Ground-state bootstrap of a soft mode with two components

On the whole of ℝ², with ħ = 1, H = ½(p_x² + p_y²) + V and
  V = −3(x² + y²) + 0.25(x² + y²)² + x²y² + 0.1(x² + y²)³ − 0.5(x³ − 3xy²).
Bound the ground energy E₀ on both sides.

Bounds, including derived ones, are rounded outwards (lower ones down, upper ones up). Widths, growth factors and percentages come from the printed numbers, and keep two significant digits.

Expanded, V = 0.1x⁶ + 0.3x⁴y² + 0.3x²y⁴ + 0.1y⁶ + 0.25x⁴ + 1.5x²y² + 0.25y⁴ − 0.5x³ + 1.5xy² − 3x² − 3y². The ground state is invariant under y → −y. The partial derivatives of V are
  V_x = 0.6x⁵ + 1.2x³y² + 0.6xy⁴ + x³ + 3xy² − 1.5x² + 1.5y² − 6x
  V_y = 0.6x⁴y + 1.2x²y³ + 0.6y⁵ + 3x²y + y³ + 3xy − 6y
Stationarity, ⟨[H, O]⟩ = 0, gives
  O = xp_x: ⟨p_x²⟩ = 0.6⟨x⁶⟩ + 1.2⟨x⁴y²⟩ + 0.6⟨x²y⁴⟩ + ⟨x⁴⟩ + 3⟨x²y²⟩ − 1.5⟨x³⟩ + 1.5⟨xy²⟩ − 6⟨x²⟩
  O = yp_y: ⟨p_y²⟩ = 0.6⟨x⁴y²⟩ + 1.2⟨x²y⁴⟩ + 0.6⟨y⁶⟩ + 3⟨x²y²⟩ + ⟨y⁴⟩ + 3⟨xy²⟩ − 6⟨y²⟩
  O = p_x: 0.6⟨x⁵⟩ + 1.2⟨x³y²⟩ + 0.6⟨xy⁴⟩ + ⟨x³⟩ + 3⟨xy²⟩ − 1.5⟨x²⟩ + 1.5⟨y²⟩ − 6⟨x⟩ = 0
So E₀ = ⟨ε⟩, with ε = 0.4x⁶ + 1.2x⁴y² + 1.2x²y⁴ + 0.4y⁶ + 0.75x⁴ + 4.5x²y² + 0.75y⁴ − 1.25x³ + 3.75xy² − 6x² − 6y².

Every state has ⟨O†O⟩ ≥ 0, and the ground state also has ⟨O†[H, O]⟩ ≥ 0, as O cannot lower its energy. For O = ∂_x + W, with a polynomial W, these are ⟨P⟩ ≥ 0 and ⟨N⟩ ≥ 0, where
  P = xV_x + W² − W_x, N = ½V_xx − 2WV_x + 0.5|∇W|², and likewise in the other variables.

From below:
  O = ∂_x − 0.5 − 0.3x − 0.2x² + 0.3y² + 0.4x³ + 0.5xy²: P₁ = 0.76x⁶ + 1.6x⁴y² + 0.85x²y⁴ − 0.16x⁵ + 0.04x³y² + 0.3xy⁴ + 0.8x⁴ + 2.58x²y² + 0.09y⁴ − 1.78x³ + 0.82xy² − 6.91x² − 0.8y² + 0.7x + 0.55
  O = ∂_y + 1.1xy + 0.3x²y + 0.3y³: P₂ = 0.69x⁴y² + 1.38x²y⁴ + 0.69y⁶ + 0.66x³y² + 0.66xy⁴ + 4.21x²y² + y⁴ + 3xy² − 0.3x² − 6.9y² − 1.1x
  ε − 0.5P₁ − 0.5P₂ = 0.02x⁶ + 0.055x⁴y² + 0.085x²y⁴ + 0.055y⁶ + 0.08x⁵ − 0.35x³y² − 0.48xy⁴ + 0.35x⁴ + 1.105x²y² + 0.205y⁴ − 0.36x³ + 1.84xy² − 2.395x² − 2.15y² + 0.2x − 0.275
This equals −4.2 + Σ vᵀGv, where the positive pivots of G's Gaussian elimination show that it is a sum of squares:
  v = (xy², x³, y², x², x, 1), G = [0.1304, −0.0166, −0.1797, −0.189, −0.0029, 0.591; −0.0166, 0.02, 0.026, 0.04, −0.0491, −0.117; −0.1797, 0.026, 0.475, 0.424, 0.02, −1.3105; −0.189, 0.04, 0.424, 0.4482, −0.063, −1.29; −0.0029, −0.0491, 0.02, −0.063, 0.185, 0.1; 0.591, −0.117, −1.3105, −1.29, 0.1, 3.925], pivots ≈ 0.13, 0.018, 0.23, 0.046, 0.0097, 0.037
  v = (y³, x²y, xy, y), G = [0.055, −0.0227, −0.0603, −0.135; −0.0227, 0.0882, −0.012, −0.0066; −0.0603, −0.012, 0.276, 0.309; −0.135, −0.0066, 0.309, 0.471], pivots ≈ 0.055, 0.079, 0.19, 1.5×10⁻⁴
Hence E₀ ≥ −4.2.

From above:
  O = ∂_x + 1.8x + 0.1y²: N₃ = −0.12x⁵y² − 0.24x³y⁴ − 0.12xy⁶ − 2.16x⁶ − 4.32x⁴y² − 2.16x²y⁴ − 0.2x³y² − 0.6xy⁴ − 2.1x⁴ − 8.7x²y² + 5.4x³ − 4.2xy² + 23.1x² + 1.52y² − 1.5x − 1.38
  O = ∂_y + 1.5y − 0.1xy: N₄ = 0.12x⁵y² + 0.24x³y⁴ + 0.12xy⁶ − 1.8x⁴y² − 3.6x²y⁴ − 1.8y⁶ + 0.6x³y² + 0.2xy⁴ + 0.3x⁴ − 6.6x²y² − 1.5y⁴ − 10.2xy² + 1.505x² + 19.505y² + 1.35x − 1.875
  −ε − 0.25N₃ − 0.25N₄ − 0.04V_x = 0.14x⁶ + 0.33x⁴y² + 0.24x²y⁴ + 0.05y⁶ − 0.024x⁵ − 0.148x³y² + 0.076xy⁴ − 0.3x⁴ − 0.675x²y² − 0.375y⁴ − 0.14x³ − 0.27xy² − 0.09125x² + 0.68375y² + 0.2775x + 0.81375
This equals 0.3 + Σ vᵀGv:
  v = (xy², x³, y², x², x, 1), G = [0.0772, 0.0385, 0.0148, 0.0018, −0.0876, −0.0352; 0.0385, 0.14, 0.0089, −0.012, −0.233, −0.0374; 0.0148, 0.0089, 0.035, 0.0561, −0.0348, −0.102625; 0.0018, −0.012, 0.0561, 0.166, −0.0326, −0.257; −0.0876, −0.233, −0.0348, −0.0326, 0.42275, 0.13875; −0.0352, −0.0374, −0.102625, −0.257, 0.13875, 0.51375], pivots ≈ 0.077, 0.12, 0.032, 0.067, 0.011, 0.073
  v = (y³, x²y, xy, y), G = [0.05, 0.0814, 0.0232, −0.205; 0.0814, 0.253, −0.0847, −0.384; 0.0232, −0.0847, 0.156, −0.065; −0.205, −0.384, −0.065, 0.889], pivots ≈ 0.050, 0.12, 0.021, 0.0063
Hence E₀ ≤ −0.3.

Give weight 1 to x and y and weight 3 to each momentum. Both conditions, for all O up to a total weight, and stationarity, for products of two such O, form a semidefinite program in the moments. Its least and greatest ⟨H⟩ bound E₀, and its duals are checked exactly. The width between the bounds is relative to the zero-point energy, E₀ − min V ≈ 3.97.

constraints | free moments | lower | upper | width | seconds
⟨V⟩ with position moments only | 15 | −6.6505 | none | — | 0.02
weight 3, without ⟨O†[H, O]⟩ ≥ 0 | 14 | −3.96 | none | — | 0.03
weight 3 (12 operators) | 19 | −3.96 | −0.83 | 0.79 | 0.06
weight 4 (21 operators) | 34 | −2.80 | −1.31 | 0.38 | 0.1
weight 5 (33 operators) | 52 | −2.723 | −1.95 | 0.19 | 0.4
weight 6 (51 operators) | 70 | −2.67659 | −2.10 | 0.15 | 1
weight 7 (75 operators) | 97 | −2.676318 | −2.659 | 0.0044 | 4
weight 8 (105 operators) | 130 | −2.67630251 | −2.67617 | 3.3×10⁻⁵ | 14
weight 9 (145 operators) | 161 | −2.67630225 | −2.67630216 | 2.3×10⁻⁸ | 47

Trial states give E₀ ≤ −2.588 (Hartree product) and E₀ ≤ −2.67630224 (44 oscillator states a variable). The bootstrap's upper bound passes the first at weight 7.

With constraints left out at weight 7, each bound's distance from the opposite end of the best interval, [−2.67630225, −2.67630224], grows by the factor in brackets:

restriction | lower | upper
no O above weight 3 mixes variables | −2.721 (×2800) | −1.69 (×57)
⟨O†[H, O]⟩ ≥ 0 only to weight 6, stationarity kept | −2.676343 (×2.6) | −2.44 (×14)
⟨O†O⟩ only to weight 6 | −2.676388 (×5.4) | −2.36 (×18)
no O of weight 7 acts on x | −2.67654 (×15) | −2.15 (×30)
no O of weight 7 acts on y | −2.67655 (×16) | −2.16 (×30)

The same constraints bound other means. The further columns are uncertified.

mean of | certified at weight 7 | a loose optimum at weight 3, without ⟨O†[H, O]⟩ ≥ 0 | Hartree product state
x | [1.321, 1.388] | 0.24 | 1.48
x² | [2.136, 2.196] | 1.21 | 2.33
y² | [0.222, 0.270] | 1.37 | 0.15
x²y² | [0.346, 0.358] | 0.46 | 0.35
x⁴ | [5.91, 6.11] | 2.99 | 6.53
p_x² | [1.757, 1.784] | 0.92 | 1.97

The variance of y is at least 0.222, so the dipole sum rule makes its polarizability at least 4 × 0.222² ≥ 0.197. A Gaussian with variances 0.12 and 0.15, centred at (1.5, 0), gives E₀ ≤ −2.519, above the best upper bound by 4.0% of the zero-point energy. The harmonic approximation min V + ½Σω, with min V ≈ −6.650 and ω ≈ 3.73, 5.08, gives −2.245, which is provably too high.